A lower bound worked in full for cyanogen (NCCN), (4e, 4o)

The model geometry is linear, with these bond lengths in Å: C1–N1, C2–N2 1.15; C1–C2 1.38. H is the Coulomb Hamiltonian of 4 electrons in the 4 natural orbitals of a ¹Ag CASSCF/def2-SVP solution, with 11 inner orbitals (5 ag, 4 b₁u, 1 b₂u, 1 b₃u) kept full.

Orbitals (D2h labels; main atomic weights):
1 (b₂g), 2 (b₃g): π(C–N); N 2p 67%, C 2p 33%
3 (b₂u), 4 (b₃u): π*(C–N); N 2p 63%, C 2p 35%

With E_pq = Σ_σ a†_pσ a_qσ, and leaving out the constant energy of the nuclei and inner orbitals, H = Σ h_pq E_pq + ½ Σ (pq|rs)(E_pq E_rs − δ_qr E_ps). The integrals below, rounded to whole millihartrees (mEh), define this finite model, whose lower bounds say nothing about the continuum. Those not related to them by permutation symmetry are zero.
h₁₁ = −1565, h₂₂ = −1565, h₃₃ = −1226, h₄₄ = −1226
(11|11) = 377, (22|22) = 377, (33|33) = 401, (44|44) = 401, (11|22) = 352, (11|33) = 356, (11|44) = 379, (22|33) = 379, (22|44) = 356, (33|44) = 375
(12|12) = 13, (13|13) = 9, (14|14) = 111, (23|23) = 111, (24|24) = 9, (34|34) = 13
(12|34) = 11, (13|24) = 9, (14|23) = 93

Enclose its lowest singlet energy E by a trial state and a certificate short enough to check.

Energy bounds are rounded outwards (lower ones down, upper ones up), and floors on eigenvalues and the certificate's constant are rounded down. Gaps come from the printed energies.

The determinant Φ with occupations |2200⟩ has E₀ = 2h₁₁ + 2h₂₂ + (11|11) + (22|22) + 4(11|22) − 2(12|12) = −4124. These orthogonal functions have its spin:
E₃₂E₄₁Φ, with squared norm 4 and coupling to Φ −2(13|24) + 4(14|23) = 354
E₃₂²Φ/2, with coupling to Φ (23|23) = 111, lies −2h₂₂ + 2h₃₃ − (22|22) + (33|33) − 4(11|22) + 4(11|33) + 2(12|12) − 2(13|13) = 726 above it
E₄₁²Φ/2, with coupling to Φ (14|14) = 111
E₃₁²E₄₂²Φ/4, with coupling to Φ 0
On Φ and these, H − E₀ has the lower triangle [0; 354, 3756; 111, 350, 726; 111, 350, 0, 726; 0, 354, 111, 111, 1496]. The coefficients 1, −0.07, −0.12, −0.12, 0.03 give E ≤ −4124 − 53.5056/1.0493 ≤ −4174.99. Full CI, which is numerically exact, gives E ≤ −4175.905, so the correlation energy E₀ − E is 51.905 mEh.

On 4 electrons, H is a sum over pairs of K = (h + h′)/3 + v, where h and h′ act on the pair's two electrons and v is their repulsion. A singlet has on average 3 singlet and 3 triplet pairs. Each costs at least K's lowest eigenvalue for its spin (the D condition). The normalized pair 11 has 2×(−1565)/3 + 377 = −666.3, and 12 has (−1565 − 1565)/3 + 352 ± 13. Here are K's blocks, as rounded lower triangles, each with a floor on its eigenvalues that was proved by exact elimination.
Singlet 11, 22, 33, 44: [−666.3; 13.0, −666.3; 9.0, 111.0, −416.3; 111.0, 9.0, 13.0, −416.3] ≥ −715.7
Singlet 12, 34: [−678.3; 102.0, −429.3] ≥ −714.8
Singlet 13, 24: [−565.3; 104.0, −565.3] ≥ −669.4
Singlet 14, 23: [−440.3; 20.0, −440.3] ≥ −460.4
Triplet 12, 34: [−704.3; −84.0, −455.3] ≥ −730.1
Triplet 13, 24: [−583.3; −82.0, −583.3] ≥ −665.4
Triplet 14, 23: [−662.3; 2.0, −662.3] ≥ −664.4
So E ≥ −3×715.7 − 3×730.1 = −4337.4, a gap of 311% of the correlation energy.

Holes give the Q condition. The full shell has the Fock elements F₁₁ = −1565 + 377 + 2×352 − 13 + 2×356 − 9 + 2×379 − 111 = 853, F₂₂ = −1565 + 377 + 2×352 − 13 + 2×379 − 111 + 2×356 − 9 = 853, F₃₃ = −1226 + 401 + 2×356 − 9 + 2×379 − 111 + 2×375 − 13 = 1262 and F₄₄ = −1226 + 401 + 2×379 − 111 + 2×356 − 9 + 2×375 − 13 = 1262, and the energy tr(h + F) = −1352. Its 4 holes have −F for h and the same repulsion, and form 3 singlet and 3 triplet pairs.
Singlet 11, 22, 33, 44: [−191.7; 13.0, −191.7; 9.0, 111.0, −440.3; 111.0, 9.0, 13.0, −440.3] ≥ −489.9
Singlet 12, 34: [−203.7; 102.0, −453.3] ≥ −489.8
Singlet 13, 24: [−340.0; 104.0, −340.0] ≥ −444.0
Singlet 14, 23: [−215.0; 20.0, −215.0] ≥ −235.0
Triplet 12, 34: [−229.7; −84.0, −479.3] ≥ −505.0
Triplet 13, 24: [−358.0; −82.0, −358.0] ≥ −440.0
Triplet 14, 23: [−437.0; 2.0, −437.0] ≥ −439.0
So E ≥ −1352 − 3×489.9 − 3×505.0 = −4336.7, a gap of 310%.

Subtracting squares first does better. Let γ_pq = ⟨E_pq⟩ and Γ_pq,rs = Σ_στ ⟨a†_pσ a†_qτ a_sτ a_rσ⟩ = Γ_qp,sr = Γ_rs,pq in a real state, so that ⟨H⟩ = Σ h_pq γ_pq + ½ Σ (pr|qs) Γ_pq,rs. ‖B‖² is ⟨B†B⟩ summed over any spin components, P†_pq = a†_p↑a†_q↓ + a†_q↑a†_p↓ (one term if p = q), and σ_pq = a†_p σ a_q with Pauli's matrices.
s₁ = ‖E₁₄ + E₂₃ + 0.27E₃₂ + 0.27E₄₁‖² = 0.0729γ₁₁ + 0.0729γ₂₂ + γ₃₃ + γ₄₄ + 1.0729Γ₁₄,₄₁ + 1.0729Γ₂₃,₃₂ + 0.54Γ₁₁,₄₄ + 1.08Γ₁₂,₄₃ + 2.1458Γ₁₃,₄₂ + 0.54Γ₂₂,₃₃
s₂ = ‖P†₁₁ + P†₂₂ + 0.14P†₃₃ + 0.14P†₄₄‖² = 2.0392 − γ₁₁ − γ₂₂ − 0.0196γ₃₃ − 0.0196γ₄₄ + 0.5Γ₁₁,₁₁ + 0.5Γ₂₂,₂₂ + 0.0098Γ₃₃,₃₃ + 0.0098Γ₄₄,₄₄ + Γ₁₁,₂₂ + 0.14Γ₁₁,₃₃ + 0.14Γ₁₁,₄₄ + 0.14Γ₂₂,₃₃ + 0.14Γ₂₂,₄₄ + 0.0196Γ₃₃,₄₄
s₃ = ‖E₁₂ + E₂₁ + 0.99E₃₄ + 0.99E₄₃‖² = γ₁₁ + γ₂₂ + 0.9801γ₃₃ + 0.9801γ₄₄ + 2Γ₁₂,₂₁ + 1.9602Γ₃₄,₄₃ + 2Γ₁₁,₂₂ + 3.96Γ₁₃,₂₄ + 3.96Γ₁₄,₂₃ + 1.9602Γ₃₃,₄₄
s₄ = ‖E₁₃ + E₂₄‖² = γ₃₃ + γ₄₄ + Γ₁₃,₃₁ + Γ₂₄,₄₂ + 2Γ₁₄,₃₂
s₅ = ‖σ₁₄ + σ₂₃ − 0.14σ₃₂ − 0.14σ₄₁‖² = 0.0588γ₁₁ + 0.0588γ₂₂ + 3γ₃₃ + 3γ₄₄ − 2.0392Γ₁₄,₁₄ − 1.0196Γ₁₄,₄₁ − 2.0392Γ₂₃,₂₃ − 1.0196Γ₂₃,₃₂ + 0.84Γ₁₁,₄₄ + 1.12Γ₁₂,₃₄ + 0.56Γ₁₂,₄₃ − 4.0784Γ₁₃,₂₄ − 2.0392Γ₁₃,₄₂ + 0.84Γ₂₂,₃₃
s₆ = ‖E₂₃ − E₁₄ + 0.04E₄₁ − 0.04E₃₂‖² = 0.0016γ₁₁ + 0.0016γ₂₂ + γ₃₃ + γ₄₄ + 1.0016Γ₁₄,₄₁ + 1.0016Γ₂₃,₃₂ − 0.08Γ₁₁,₄₄ + 0.16Γ₁₂,₄₃ − 2.0032Γ₁₃,₄₂ − 0.08Γ₂₂,₃₃
s₇ = ‖E₁₂ − E₂₁ + 0.99E₄₃ − 0.99E₃₄‖² = γ₁₁ + γ₂₂ + 0.9801γ₃₃ + 0.9801γ₄₄ + 2Γ₁₂,₂₁ + 1.9602Γ₃₄,₄₃ − 2Γ₁₁,₂₂ + 3.96Γ₁₃,₂₄ − 3.96Γ₁₄,₂₃ − 1.9602Γ₃₃,₄₄
s₈ = ‖P†₂₂ − P†₁₁ + 0.11P†₃₃ − 0.11P†₄₄‖² = 2.0242 − γ₁₁ − γ₂₂ − 0.0121γ₃₃ − 0.0121γ₄₄ + 0.5Γ₁₁,₁₁ + 0.5Γ₂₂,₂₂ + 0.00605Γ₃₃,₃₃ + 0.00605Γ₄₄,₄₄ − Γ₁₁,₂₂ − 0.11Γ₁₁,₃₃ + 0.11Γ₁₁,₄₄ + 0.11Γ₂₂,₃₃ − 0.11Γ₂₂,₄₄ − 0.0121Γ₃₃,₄₄
s₉ = ‖σ₁₄ − σ₂₃ + 0.11σ₃₂ − 0.11σ₄₁‖² = 0.0363γ₁₁ + 0.0363γ₂₂ + 3γ₃₃ + 3γ₄₄ − 2.0242Γ₁₄,₁₄ − 1.0121Γ₁₄,₄₁ − 2.0242Γ₂₃,₂₃ − 1.0121Γ₂₃,₃₂ + 0.66Γ₁₁,₄₄ − 0.88Γ₁₂,₃₄ − 0.44Γ₁₂,₄₃ + 4.0484Γ₁₃,₂₄ + 2.0242Γ₁₃,₄₂ + 0.66Γ₂₂,₃₃

In ⟨H⟩ − 154.1s₁ − 44s₂ − 5s₃ − 38.2s₄ − 18s₅ − 56.9s₆ − 16s₇ − 9s₈ − 3s₉, these coefficients change:
constant: −2.0392×44 − 2.0242×9 ≥ −107.95
γ₁₁: −1565 − 0.0729×154.1 + 44 − 5 − 0.0588×18 − 0.0016×56.9 − 16 + 9 − 0.0363×3 ≈ −1545.49
γ₂₂: −1565 − 0.0729×154.1 + 44 − 5 − 0.0588×18 − 0.0016×56.9 − 16 + 9 − 0.0363×3 ≈ −1545.49
γ₃₃: −1226 − 154.1 + 0.0196×44 − 0.9801×5 − 38.2 − 3×18 − 56.9 − 0.9801×16 + 0.0121×9 − 3×3 ≈ −1557.81
γ₄₄: −1226 − 154.1 + 0.0196×44 − 0.9801×5 − 38.2 − 3×18 − 56.9 − 0.9801×16 + 0.0121×9 − 3×3 ≈ −1557.81
Γ₁₁,₁₁: 188.5 − 0.5×44 − 0.5×9 = 162
Γ₁₂,₂₁: 13 − 2×5 − 2×16 = −29
Γ₁₃,₃₁: 9 − 38.2 = −29.2
Γ₁₄,₁₄: 379 + 2.0392×18 + 2.0242×3 ≈ 421.78
Γ₁₄,₄₁: 111 − 1.0729×154.1 + 1.0196×18 − 1.0016×56.9 + 1.0121×3 ≈ −89.94
Γ₂₂,₂₂: 188.5 − 0.5×44 − 0.5×9 = 162
Γ₂₃,₂₃: 379 + 2.0392×18 + 2.0242×3 ≈ 421.78
Γ₂₃,₃₂: 111 − 1.0729×154.1 + 1.0196×18 − 1.0016×56.9 + 1.0121×3 ≈ −89.94
Γ₂₄,₄₂: 9 − 38.2 = −29.2
Γ₃₃,₃₃: 200.5 − 0.0098×44 − 0.00605×9 ≈ 200.01
Γ₃₄,₄₃: 13 − 1.9602×5 − 1.9602×16 ≈ −28.16
Γ₄₄,₄₄: 200.5 − 0.0098×44 − 0.00605×9 ≈ 200.01
Γ₁₁,₂₂: 13 − 44 − 2×5 + 2×16 + 9 = 0
Γ₁₁,₃₃: 9 − 0.14×44 + 0.11×9 = 3.83
Γ₁₁,₄₄: 111 − 0.54×154.1 − 0.14×44 − 0.84×18 + 0.08×56.9 − 0.11×9 − 0.66×3 ≈ 8.09
Γ₁₂,₃₄: 18 − 1.12×18 + 0.88×3 = 0.48
Γ₁₂,₄₃: 186 − 1.08×154.1 − 0.56×18 − 0.16×56.9 + 0.44×3 ≈ 1.71
Γ₁₃,₂₄: 22 − 3.96×5 + 4.0784×18 − 3.96×16 − 4.0484×3 ≈ 0.11
Γ₁₃,₄₂: 186 − 2.1458×154.1 + 2.0392×18 + 2.0032×56.9 − 2.0242×3 ≈ −0.05
Γ₁₄,₂₃: 22 − 3.96×5 + 3.96×16 = 65.56
Γ₁₄,₃₂: 18 − 2×38.2 = −58.4
Γ₂₂,₃₃: 111 − 0.54×154.1 − 0.14×44 − 0.84×18 + 0.08×56.9 − 0.11×9 − 0.66×3 ≈ 8.09
Γ₂₂,₄₄: 9 − 0.14×44 + 0.11×9 = 3.83
Γ₃₃,₄₄: 13 − 0.0196×44 − 1.9602×5 + 1.9602×16 + 0.0121×9 ≈ 33.81
Sharing each, unrounded, among its equal moments gives new integrals, and a new K.
Singlet 11, 22, 33, 44: [−706.33; 0, −706.33; 3.83, 8.09, −638.51; 8.09, 3.83, 33.81, −638.51] ≥ −707.71
Singlet 12, 34: [−707.33; 1.09, −691.70] ≥ −707.41
Singlet 13, 24: [−707.63; 0.03, −707.63] ≥ −707.67
Singlet 14, 23: [−702.59; 3.58, −702.59] ≥ −706.18
Triplet 12, 34: [−649.33; −0.61, −635.38] ≥ −649.36
Triplet 13, 24: [−649.23; 0.08, −649.23] ≥ −649.32
Triplet 14, 23: [−522.72; 61.98, −522.72] ≥ −584.71
So E ≥ −107.95 − 3×707.71 − 3×649.36 = −4179.16, a gap of 6.3%, and with the short trial state −4179.16 ≤ E ≤ −4174.99.

What each square buys, with the weights optimized afresh each time:
square | E ≥ with those up to it | E ≥ with all but it
s₁ | −4203.8 | −4322.1
s₂ | −4183.9 | −4198.5
s₃ | −4182.9 | −4178.9
s₄ | −4182.3 | −4181.0
s₅ | −4181.8 | −4181.2
s₆ | −4180.3 | −4181.7
s₇ | −4178.6 | −4180.1
s₈ | −4178.1 | −4178.5
s₉ | −4178.0 | −4178.1

A semidefinite program over all squares of aa, a†a† and a†a (DQG) certifies −4177.307 (a gap of 2.7%, in 0.08 s). Adding T1 and T2′, the sums of two squares of cubic operators whose three-electron terms cancel, gives −4176.328 (a gap of 0.81%, in 0.2 s).